The saturation field of the periodic Anderson model on the square lattice of staggered dimers

Spin-½ electrons move on an infinite two-dimensional lattice with sites A and B in each cell. Each site i also has a second orbital, labelled i′. Each cell's bonds, with the far end's cell offset in brackets, are of three types:
  α (dimers): A–B, with t = 1
  β (between dimers): B–A(1,0), B–A(0,1), with t = 0.7
  γ (between dimers): B–A(1,1), with t = 0.7
Each site has four bonds.

  H = −Σ_bonds t T_ij + Σ_sites [U₂ d_i′ + ε′ n_i′ − v T_ii′],

with T_ij = Σ_σ (c†_iσ c_jσ + h.c.), n_i = n_i↑ + n_i↓ and d_i = n_i↑ n_i↓. Here U₂ = 4, ε′ = −1 and v = 1. There are n = 2 electrons per site, or 4 per cell. A field adds −ω times the total Sᶻ. What is the least ω = ω_c at which the state with all spins up is a ground state?

Bounds are rounded outwards (lower ones down, upper ones up), and Lanczos's values of Δ up. Percentages come from the printed bounds.

A lower bound on ω_c. The polarized state cannot hop, and is an eigenstate of H with energy −1 per site. If one flipped spin changes H by Δ, a dilute gas of them wins for ω < −Δ. Apply S⁻_A − S⁻_B, summed over the cells R with phase exp(ik·R) at k = (0, 0). Lanczos's recursion from this state has the diagonal elements 0, 100/297, ≈0.44722, ≈0.71669, ≈0.54973 and squared couplings 11.88, ≈14.403, ≈13.035, ≈13.618. Numbers marked ≈ are rounded from exact fractions, which the later steps use. Two vectors give Δ = 50/297 − √(2500/88209 + 11.88) ≤ −3.2824, and further ones −4.8409, −5.5238 and −5.8852.
A larger basis has every configuration, up to translation, that H reaches in a few steps from a flip within one site. With 88 of them, the lowest Δ is about −5.115 at k = (0, 0), −4.789 at (0, π/2), −3.963 at (0, π), −4.191 at (2π/3, −2π/3), −3.980 at (2π/3, 2π/3), −3.831 at (π, π/2) and −3.573 at (π, π). At k = (0, 0) the proved bounds are:
steps | configurations | ω_c is at least
1 | 32 | 3.6983
2 | 88 | 5.1152
3 | 176 | 5.7291
4 | 296 | 6.0261
6 | 632 | 6.2980
7 | 848 | 6.3662
The flip can also fall apart. A hole at k = (0, 0) changes H by at most −3.3308, and a distant down electron at k = (0, 0) by at most −3.2597, so ω_c ≥ 6.5905, which is better.

An upper bound. Spread the terms of one cell of H − ωSᶻ − μ Σ (n_i + n_i′) over equivalent places in a cluster operator h, or in several (I, II, …). The whole is then a positive sum of symmetric copies of these, so if all spins up is lowest in each, it is an exact ground state. The table has the least ω for which this was proved, with each type of term's total shared equally and with the shares optimized. In equal sharing, each of several clusters counts once for every symmetric copy that it has per cell. All sites are equivalent. Sites are named by position, so B10 is site B of cell (1,0).
row | sites | bonds | equal weights | optimized | excess over 6.5905 | seconds
(a) | A00 B00; B00 A11; B00 A01 | 1α; 1γ; 1β | 8.335 | 6.595 | 0.068% | 0.3
(b) | A00 B00 A01; A00 B00 A11 | 1α 1β; 1α 1γ | 7.344 | 6.594 | 0.053% | 0.9
(c) | B00 A01 B01 A11 | 1α 2β 1γ | 6.654 | 6.593 | 0.038% | 15

Row (a), with sites numbered from 1 as listed, has bonds α 12 in I, γ 12 in II and β 12 in III. At ω = 6.6 and μ = 0.036, take
  h on I = −0.495(T_11′ + T_22′)/2 − T_12 + 1.977(d_1′ + d_2′)/2 − 0.51(n_1′ + n_2′)/2 − 0.017(n_1 + n_2)/2 − 4.198(Sᶻ_1 + Sᶻ_2)/2 − 3.271(Sᶻ_1′ + Sᶻ_2′)/2.
  h on II = −0.501(T_11′ + T_22′)/2 − 0.7 T_12 + 2.008(d_1′ + d_2′)/2 − 0.52(n_1′ + n_2′)/2 − 0.018(n_1 + n_2)/2 − 3.001(Sᶻ_1 + Sᶻ_2)/2 − 3.308(Sᶻ_1′ + Sᶻ_2′)/2.
  h on III = −1.004(T_11′ + T_22′)/2 − 1.4 T_12 + 4.015(d_1′ + d_2′)/2 − 1.042(n_1′ + n_2′)/2 − 0.037(n_1 + n_2)/2 − 6.001(Sᶻ_1 + Sᶻ_2)/2 − 6.621(Sᶻ_1′ + Sᶻ_2′)/2.
All spins up has −4.2615, −3.6925 and −7.39. With Sᶻ lower by ½, 1, 3/2, … the lowest levels exceed that by about 0.0009, 0.001, 0.99, 1.64, 2.63, 3.30, 5.38, 7.47 on I; 0.001, 0.002, 0.94, 1.62, 2.59, 3.30, 4.80, 6.31 on II; 0.002, 0.002, 1.88, 3.24, 5.19, 6.60, 9.61, 12.62 on III. So ω_c ≤ 6.6. The table's 6.595 has a separate certificate, not shown, with less rounded coefficients.

Row (c) is best, and equal weights reach only 6.654. Result: 6.5905 ≤ ω_c ≤ 6.593. So no larger complex can lie more than 0.0025 per flip below the best of the trial states. The upper bound comes from row (c), by a separate certificate that is not shown.